Josephson-coupled rotors on a tree of seven sites

Each site has an angle θᵢ of period 2π, with Lᵢ = −i∂/∂θᵢ and θᵢⱼ = θᵢ − θⱼ. Enclose the lowest eigenvalue E₀ of
  (a) H = 3L₁² + 3L₂² + L₃² + 3L₄² + 3L₅² + 3L₆² + 3L₇² − 20 cos θ₁₂ − 20 cos θ₂₃ − 20 cos θ₃₄ − 20 cos θ₃₅ − 20 cos θ₄₆ − 20 cos θ₅₇
  (b) H = L₁² + 3L₂² + L₃² + 3L₄² + 3L₅² + L₆² + L₇² − 60 cos θ₁₂ − 20 cos θ₂₃ − 20 cos θ₃₄ − 20 cos θ₃₅ − 60 cos θ₄₆ − 60 cos θ₅₇
  (c) H = L₁² + L₂² + L₃² + L₄² + L₅² + L₆² + L₇² − 20 cos θ₁₂ − 16 cos θ₂₃ − 60 cos θ₃₄ − 16 cos θ₃₅ − 60 cos θ₄₆ − 20 cos θ₅₇
  (d) H = L₁² + L₂² + L₃² + L₄² + L₅² + L₆² + L₇² − 40 cos θ₁₂ − 8 cos θ₂₃ − 8 cos θ₃₄ − 8 cos θ₃₅ − 40 cos θ₄₆ − 40 cos θ₅₇

Bounds are rounded outwards (lower ones down, upper ones up). Percentages come from the rounded numbers as printed.

(a) For positive ψ, the least value of Hψ/ψ is a lower bound (Barta). Take ln ψ = cos θ₁₂ + cos θ₂₃ + cos θ₃₄ + cos θ₃₅ + cos θ₄₆ + cos θ₅₇. With aᵢⱼ for its coefficients and sᵢ = Σⱼ aᵢⱼ, Lᵢ²ψ/ψ = Σⱼ aᵢⱼ cos θᵢⱼ − (Σⱼ aᵢⱼ sin θᵢⱼ)², and by Cauchy–Schwarz the square is at most sᵢΣⱼ aᵢⱼ sin²θᵢⱼ. The sites have s = 1, 2, 3, 2, 2, 1, 1. For H = Σ CᵢLᵢ² − Σ Jᵢⱼ cos θᵢⱼ, a bond with cosine c then contributes at least −aᵢⱼ(Cᵢsᵢ + Cⱼsⱼ)(1 − c²) − [Jᵢⱼ − aᵢⱼ(Cᵢ + Cⱼ)]c:
  1–2, 4–6, 5–7: −9(1 − c²) − 14c ≥ −130/9, at c = 7/9
  2–3, 3–4, 3–5: −9(1 − c²) − 16c ≥ −145/9, at c = 8/9
Adding the minima, E₀ ≥ −275/3 ≥ −91.6667.

For an upper bound, take cos⁴(θ₁₂/2) cos⁶(θ₂₃/2) cos⁶(θ₃₄/2) cos⁶(θ₃₅/2) cos⁴(θ₄₆/2) cos⁴(θ₅₇/2). These bonds form a tree, so their angles are independent. A power n has ⟨cos θ⟩ = n/(n + 1), and adds n²/(8n − 4) to ⟨L²⟩ at each end. So ⟨H⟩ = 6·(4/7) + 4·(9/11) + 4·(9/11) + 4·(9/11) + 6·(4/7) + 6·(4/7) − 20·(4/5) − 20·(6/7) − 20·(6/7) − 20·(6/7) − 20·(4/5) − 20·(4/5) = −6108/77 ≤ −79.3246.

Hence −91.6667 ≤ E₀ ≤ −79.3246, a gap of 30% of the trial energy's height above the classical minimum (120 − 79.3246 = 40.6754).

(b) Take ln ψ = 2 cos θ₁₂ + cos θ₂₃ + (1/2) cos θ₃₄ + (1/2) cos θ₃₅ + (5/2) cos θ₄₆ + (5/2) cos θ₅₇. The sites have s = 2, 3, 2, 3, 3, 5/2, 5/2. The bonds give
  1–2: −22(1 − c²) − 52c ≥ −52, at c = 1
  2–3: −11(1 − c²) − 16c ≥ −185/11, at c = 8/11
  3–4, 3–5: −(11/2)(1 − c²) − 18c ≥ −18, at c = 1
  4–6, 5–7: −(115/4)(1 − c²) − 50c ≥ −4645/92, at c = 20/23
Adding the minima, E₀ ≥ −205.7965.

For an upper bound, take cos¹⁰(θ₁₂/2) cos⁶(θ₂₃/2) cos⁶(θ₃₄/2) cos⁶(θ₃₅/2) cos¹⁰(θ₄₆/2) cos¹⁰(θ₅₇/2). So ⟨H⟩ = 4·(25/19) + 4·(9/11) + 4·(9/11) + 4·(9/11) + 4·(25/19) + 4·(25/19) − 60·(10/11) − 20·(6/7) − 20·(6/7) − 20·(6/7) − 60·(10/11) − 60·(10/11) ≤ −189.4572.

Hence −205.7965 ≤ E₀ ≤ −189.4572, a gap of 32% of the trial energy's height above the classical minimum (240 − 189.4572 = 50.5428).

(c) Take ln ψ = 2 cos θ₁₂ + cos θ₂₃ + (5/2) cos θ₃₄ + cos θ₃₅ + 3 cos θ₄₆ + 2 cos θ₅₇. The sites have s = 2, 3, 9/2, 11/2, 3, 3, 2. The bonds give
  1–2, 5–7: −10(1 − c²) − 16c ≥ −82/5, at c = 4/5
  2–3, 3–5: −(15/2)(1 − c²) − 14c ≥ −421/30, at c = 14/15
  3–4: −25(1 − c²) − 55c ≥ −55, at c = 1
  4–6: −(51/2)(1 − c²) − 54c ≥ −54, at c = 1
Adding the minima, E₀ ≥ −2548/15 ≥ −169.8667.

For an upper bound, take cos⁸(θ₁₂/2) cos⁸(θ₂₃/2) cos¹⁴(θ₃₄/2) cos⁸(θ₃₅/2) cos¹⁴(θ₄₆/2) cos⁸(θ₅₇/2). So ⟨H⟩ = 2·(16/15) + 2·(16/15) + 2·(49/27) + 2·(16/15) + 2·(49/27) + 2·(16/15) − 20·(8/9) − 16·(8/9) − 60·(14/15) − 16·(8/9) − 60·(14/15) − 20·(8/9) ≤ −160.2074.

Hence −169.8667 ≤ E₀ ≤ −160.2074, a gap of 30% of the trial energy's height above the classical minimum (192 − 160.2074 = 31.7926).

(d) Take ln ψ = 3 cos θ₁₂ + (1/2) cos θ₂₃ + (1/2) cos θ₃₄ + (1/2) cos θ₃₅ + 3 cos θ₄₆ + 3 cos θ₅₇. The sites have s = 3, 7/2, 3/2, 7/2, 7/2, 3, 3. The bonds give
  1–2, 4–6, 5–7: −(39/2)(1 − c²) − 34c ≥ −2677/78, at c = 34/39
  2–3, 3–4, 3–5: −(5/2)(1 − c²) − 7c ≥ −7, at c = 1
Adding the minima, E₀ ≥ −3223/26 ≥ −123.9616.

For an upper bound, take cos¹²(θ₁₂/2) cos⁴(θ₂₃/2) cos⁴(θ₃₄/2) cos⁴(θ₃₅/2) cos¹²(θ₄₆/2) cos¹²(θ₅₇/2). So ⟨H⟩ = 2·(36/23) + 2·(4/7) + 2·(4/7) + 2·(4/7) + 2·(36/23) + 2·(36/23) − 40·(12/13) − 8·(4/5) − 8·(4/5) − 8·(4/5) − 40·(12/13) − 40·(12/13) ≤ −117.1493.

Hence −123.9616 ≤ E₀ ≤ −117.1493, a gap of 25% of the trial energy's height above the classical minimum (144 − 117.1493 = 26.8507).